Lowest level of a quantum-well structure with 500 meV barriers

In this cross-section the outer rectangles reach to infinity. The inner columns are 8 and 4 nm wide, and the inner rows, from the top, 3 and 8 nm high.

  1    2    3    4
 [5]  [6]   7    8
  9  [10] [11]  12
 13   14  [15]  16

Brackets mark the well material, with V = 0 and effective mass m = 0.04. Elsewhere V = 500 meV and m = 0.08. Bound the lowest level E of −∇·c∇ + V in the plane, where c = (38.1/m) meV·nm², and its binding energy below the continuum of the quantum wells. Then bound the probabilities of some well-occupied rectangles.

Bounds, including those on the binding energy and probabilities, are rounded outwards (lower ones down, upper ones up). Gaps, binding energies and the probabilities' ranges come from the printed bounds.

In meV and nm, c = 952.5 in the well and 476.3 outside. Motion along any one column or row costs at least that line's one-dimensional lowest level ε.

line | well widths | ε ≥
column 1, 5, 9, 13 | 3 nm | 207
column 2, 6, 10, 14 | 11 nm | 42.6
column 3, 7, 11, 15 | unbounded | 0
column 4, 8, 12, 16 | no well | 500
row 1, 2, 3, 4 | no well | 500
row 5, 6, 7, 8 | unbounded | 0
row 9, 10, 11, 12 | 12 nm | 37.3
row 13, 14, 15, 16 | 4 nm | 156

The outermost lines put the continuum's edge between 156.082 and 156.083. With ε as the potential along the other axis, and the smaller c throughout, the adiabatic bound is E ≥ 52.2 by columns and 54.9 by rows. Hard walls around a 12×8 nm rectangle give E ≤ 952.5×13π²/576 ≤ 212.2, too high to show binding.

Hersch's method gives each shared border its own number p, and adds p∫ψ² over that border to the energy on one side and −p∫ψ² on the other, which changes nothing in total. Each rectangle then separates into intervals with these Robin coefficients at their ends (c∂ψ/∂n + pψ = 0), and E is at least the lowest rectangle's level. The table gives each interval's two coefficients and its ground state, with rounded constants and coordinates measured within the rectangle, and adds up the exact levels, each rounded down.

rectangle | x ends: ground state | y ends: ground state | level ≥
1 | (open, −115): exp(0.241x) | (−430, open): exp(−0.903y) | 500 − 27.8 − 388.3 = 83.9
2 | (115, 330): sin(0.249(8−x) + 0.35) | (−460, open): exp(−0.966y) | 500 + 29.6 − 444.4 = 85.2
3 | (−330, 255): cosh(0.694(4−x) + 1.0) | (−300, open): exp(−0.630y) | 500 − 229.2 − 189.0 = 81.8
4 | (−255, open): exp(−0.535x) | (−365, open): exp(−0.766y) | 500 − 136.6 − 279.8 = 83.6
5 | (open, −255): exp(0.268x) | (130, 430): cos(0.395y − 0.33) | −68.3 + 148.5 = 80.2
6 | (255, 285): cos(0.225x − 0.87) | (−135, 460): sin(0.183(3−y) + 0.36) | 48.1 + 31.9 = 80.0
7 | (−285, 245): cosh(0.599(4−x) + 1.3) | (−340, 300): cosh(0.715(3−y) + 1.4) | 500 − 171.0 − 243.6 = 85.4
8 | (−245, open): exp(−0.514x) | (−370, 365): cosh(0.777(3−y) + 2.5) | 500 − 126.1 − 287.6 = 86.3
9 | (open, −425): exp(0.892x) | (375, −130): sinh(0.269y + 0.36) | 500 − 379.3 − 34.6 = 86.1
10 | (425, 85): sin(0.197x + 0.42) | (405, 135): sin(0.212y + 0.46) | 37.1 + 42.8 = 79.9
11 | (−85, 460): sin(0.189(4−x) + 0.37) | (195, 340): sin(0.221(8−y) + 0.55) | 34.0 + 46.3 = 80.3
12 | (−460, open): exp(−0.966x) | (80, 370): sin(0.237(8−y) + 0.30) | 500 − 444.4 + 26.6 = 82.2
13 | (open, −240): exp(0.504x) | (open, −375): exp(0.787y) | 500 − 121.0 − 295.3 = 83.7
14 | (240, −190): sinh(0.399x + 1.1) | (open, −405): exp(0.850y) | 500 − 75.8 − 344.5 = 79.7
15 | (190, 440): cos(0.356x − 0.51) | (open, −195): exp(0.205y) | 120.8 − 40.0 = 80.8
16 | (−440, open): exp(−0.924x) | (open, −80): exp(0.168y) | 500 − 406.6 − 13.5 = 79.9

Hence E ≥ 79.7, set by rectangle 14. Subdividing tightens this. Each row below uses the optimal p on its grid for the lower bound, and Rayleigh–Ritz with piecewise biquadratic functions for the upper one. Those end in exponential tails.

parts per inner side | per open side | numbers p | lower | upper | gap/binding | time
1 | 1 | 24 | 80.27 | 90.97 | 15% | 10 ms
2 | 2 | 112 | 82.42 | 83.95 | 2.1% | 20 ms
4 | 4 | 480 | 83.10 | 83.50 | 0.55% | 60 ms
8 | 8 | 1984 | 83.33 | 83.44 | 0.15% | 0.3 s
16 | 17 | 8580 | 83.406 | 83.433 | 0.037% | 1.5 s

It binds by 72.649 to 72.677 meV (the table divides by the first), where the adiabatic bound allows 101.2 and the certificate 76.4.

Add a potential ±v where the ground state has probability P. As a trial state it gives E(±v) ≤ E ± vP, so with E ≤ 83.433, Hersch's lower bounds on E(+v) and E(−v) confine P.

place | v | E(+v) ≥ | E(−v) ≥ | proved range of P | best trial state
10 | 5 | 86.407 | 80.220 | 59.4% to 64.3% | 61.9%
11 | 5 | 84.262 | 82.375 | 16.5% to 21.2% | 18.8%
6 | 5 | 83.899 | 82.757 | 9.3% to 13.6% | 11.4%
the barrier | 5 | 83.576 | 83.099 | 2.8% to 6.7% | 4.8%